Casimir bounds for Mn₁₀ as a 10-site fragment of the face-centred cubic lattice

Sites 1, 4…10 are Mn²⁺ (s = 5/2); sites 2, 3 are Mn³⁺ (s = 2). H = Σ J Sᵢ·Sⱼ over 18 bonds (model values, cm⁻¹):
J = 6 on 6–9, 6–10
J = 4 on 1–2, 1–3, 2–4, 2–6, 2–7, 3–5, 3–6, 3–8
J = 2 on 4–6, 4–9, 5–6, 5–9, 6–7, 6–8, 7–10, 8–10
Bound E₀, the lowest of its 4.2×10⁷ energies, by splitting H into solvable pieces.

Bounds, including those in the coupled state's steps, are rounded outwards (lower ones down, upper ones up). Gaps, the slack and its shares come from the printed numbers.

If H is a sum of pieces, E₀ is at least the sum of their lowest eigenvalues. S(A) sums the spins on the sites A, so S(A)² = Σ s(s+1) + 2Σ Sᵢ·Sⱼ. Two such spins of sizes a and b, coupled to c (written a ⊗ b → c), have S(A)·S(B) = [c(c+1) − a(a+1) − b(b+1)]/2. Images are under the 4 symmetries generated by (2 3)(4 5)(7 8) and (4 7)(5 8)(9 10).

Minimizing each bond, E₀ ≥ −8×4×2×(5/2 + 1) − 8×2×(5/2)×(5/2 + 1) − 2×6×(5/2)×(5/2 + 1) = −469. That would need S₆·S(2,3,4,5,7,8,9,10) = −2×7 − 6×8.75 = −66.5, below its minimum −50.

A star is a site with some of its neighbours. A linear program shares the couplings among stars:
  2 S₆·S(2,3,4,8,9,10) ≥ −2×(5/2)×(14 + 1) = −75; likewise S₆·S(2,3,5,7,9,10)
  4 S₂·S(1,4,7) ≥ −4×2×(15/2 + 1) = −68; likewise S₃·S(1,5,8)
  2 S₉·S(4,5,6) ≥ −2×(5/2)×(15/2 + 1) = −42.5; likewise S₁₀·S(6,7,8)
Pairs in several pieces get their full J: 2×2 = 4 on 2–6; 3×2 = 6 on 6–9 (and pairs equivalent by symmetry). So E₀ ≥ −2×75 − 2×68 − 2×42.5 = −371. No weights do better: ⟨Sᵢ·Sⱼ⟩ = −6.25 on 1–2, 1–3, 4–6, 5–6, 6–7, 6–8; −5.375 on 2–4, 2–7, 3–5, 3–8; −5 on 2–6, 3–6; −6.875 on 4–9, 5–9, 7–10, 8–10; −7.5 on 6–9, 6–10 obeys all such inequalities at this energy. But it makes S(4,6,9)² = 26.25 + 2×(−6.25 − 6.875 − 7.5) = −15, below its minimum 0.75.

Adding triangles:
  4 S₂·S(1,4,6,7) ≥ −4×2×(10 + 1) = −88; likewise S₃·S(1,5,6,8)
  S(4,6,9)² ≥ (1/2)×(3/2) = 0.75; likewise S(5,6,9)², S(6,7,10)² and S(6,8,10)²
  2 S₆·S(9,10) ≥ −2×(5/2)×(5 + 1) = −30
Pairs in several pieces get their full J: 3×2 = 6 on 6–9 (and pairs equivalent by symmetry). Subtract the squares' s(s+1) terms, 12×8.75 = 105. So E₀ ≥ −2×88 + 4×0.75 − 30 − 105 = −308. Bicliques such as S(1,6)·S(2,3) gain nothing.

S(A)², S(B)² and S(A)·S(B) commute, so mixed pieces are solvable too, bonded or not:
  4 S₂·S(1,4,6,7) + (4/9) S(1,4,6,7)² is least at 2 ⊗ 9 → 7: 4×(−20) + (4/9)×90 = −40 [2 images]
  −(8/9) S₁·S(4,6,8) + (20/117) S(4,6,8)² is least at 5/2 ⊗ 13/2 → 9: −(8/9)×(65/4) + (20/117)×(195/4) = −55/9 [2 images]
  2 S₉·S(4,5,6) + (5/13) S(4,5,6)² is least at 5/2 ⊗ 13/2 → 4: 2×(−75/4) + (5/13)×(195/4) = −75/4 [2 images]
  4 S₆·S(9,10) ≥ −4×(5/2)×(5 + 1) = −60
  −(10/13) S₄·S₅ ≥ −(10/13)×(5/2)×(5/2) = −125/26; likewise S₇·S₈
  −(8/9) S₄·S₇ ≥ −(8/9)×(5/2)×(5/2) = −50/9; likewise S₅·S₈
  −(40/117) S₄·S₈ ≥ −(40/117)×(5/2)×(5/2) = −250/117; likewise S₅·S₇
Pairs in several pieces get their full J: 8/9 − 8/9 = 0 on 1–4, 4–7; 2×8/9 − 2×8/9 = 0 on 1–6; 10/13 − 10/13 = 0 on 4–5; 8/9 + 10/13 + 40/117 = 2 on 4–6; 40/117 − 40/117 = 0 on 4–8; 4 + 2 = 6 on 6–9 (and pairs equivalent by symmetry). Subtract the squares' s(s+1) terms, (62/9)×(35/4) = 1085/18. So E₀ ≥ −2×40 − 2×55/9 − 2×75/4 − 60 − 2×125/26 − 2×50/9 − 2×250/117 − 1085/18 = −275.

Any state's mean energy bounds E₀ from above. A collinear state with 2, 3, 9, 10 down frustrates 4–6, 5–6, 6–7, 6–8 and gives −2×37.5 − 8×20 − 4×12.5 + 4×12.5 = −235. In a coupled state Sᵢ acts as gᵢS(A) (projection theorem), with g = 1 at first. Joining A to B adds the energy K times the product S(A)·S(B), where K = Σ J gᵢgⱼ over the bonds between them:
  Align S(1,5,8) to 15/2: g = 1/3.
  Align S(2,9,10) to 7: g = 2/7 for s = 2 and 5/14 for s = 5/2.
  Align S(4,7) to 5: g = 1/2.
  S(2,9,10) with S₆, 7 ⊗ 5/2 → 9/2: product (24.75 − 56 − 8.75)/2 = −20, K = 4×(2/7) + 2×6×(5/14) = 38/7, energy −760/7; g scales by (56 − 20)/24.75 = 16/11 and −5/11.
  S(1,5,8) with S₃, 15/2 ⊗ 2 → 11/2: product (35.75 − 63.75 − 6)/2 = −17, K = 3×4×(1/3) = 4, energy −68; g scales by (63.75 − 17)/35.75 = 17/13 and −4/13.
  S(1,3,5,8) with S(4,7), 11/2 ⊗ 5 → 21/2: product (120.75 − 35.75 − 30)/2 = 27.5, K = 0, energy 0; g scales by (35.75 + 27.5)/120.75 = 11/21 and 10/21.
  S(1,3,4,5,7,8) with S(2,6,9,10), 21/2 ⊗ 9/2 → 6: product (42 − 120.75 − 24.75)/2 = −51.75, K > 1.58533, energy < −82.040.
So E₀ ≤ −760/7 − 68 − 82.040 < −258.61, with S = 6.

method | certified E₀ | relative gap to −266.50
18 bonds | ≥ −469.00 | 76%
+ 294 stars | ≥ −371.00 | 39%
+ 8 triangles | ≥ −308.00 | 16%
+ 9 bicliques | ≥ −308.00 | 16%
13 pieces as above | ≥ −275.00 | 3.2%
best mixed pieces found (0.5 s) | ≥ −272.16 | 2.1%
SDP, ⟨O†O⟩ ≥ 0 for O linear in the spins (17 moments, <0.1 s) | ≥ −336.87 | 26%
SDP, O quadratic (316 moments, 0.2 s) | ≥ −267.09 | 0.22%
collinear | ≤ −235.00 | 12%
coupled | ≤ −258.61 | 3.0%
matrix-product state (80 multiplets kept, S = 6, 2 s) | ≤ −266.50 | 0

Uncertified ⟨Sᵢ·Sⱼ⟩, averaged over images, in the matrix-product state (coupled state in brackets): −5.50 (−5.29) on 1–2, −5.51 (−5.39) on 2–4, −4.75 (−4.75) on 2–6, 5.25 (5.49) on 4–6, −6.41 (−6.27) on 4–9, −7.25 (−7.14) on 6–9. The last split's slack, −266.5 + 275 = 8.5, divides among its pieces by how far their means in that state (from unrounded correlations) exceed their minima:
piece | mean | minimum | share with images
2 S₉·S(4,5,6) + (5/13) S(4,5,6)² | −17.32 | −18.75 | 34%
4 S₆·S(9,10) | −58.0 | −60 | 24%
4 S₂·S(1,4,6,7) + (4/9) S(1,4,6,7)² | −39.09 | −40 | 21%
−(8/9) S₁·S(4,6,8) + (20/117) S(4,6,8)² | −5.58 | −55/9 | 12%
−(10/13) S₄·S₅ | −4.64 | −125/26 | 4%
−(40/117) S₄·S₈ | −2.02 | −250/117 | 3%
−(8/9) S₄·S₇ | −5.45 | −50/9 | 2%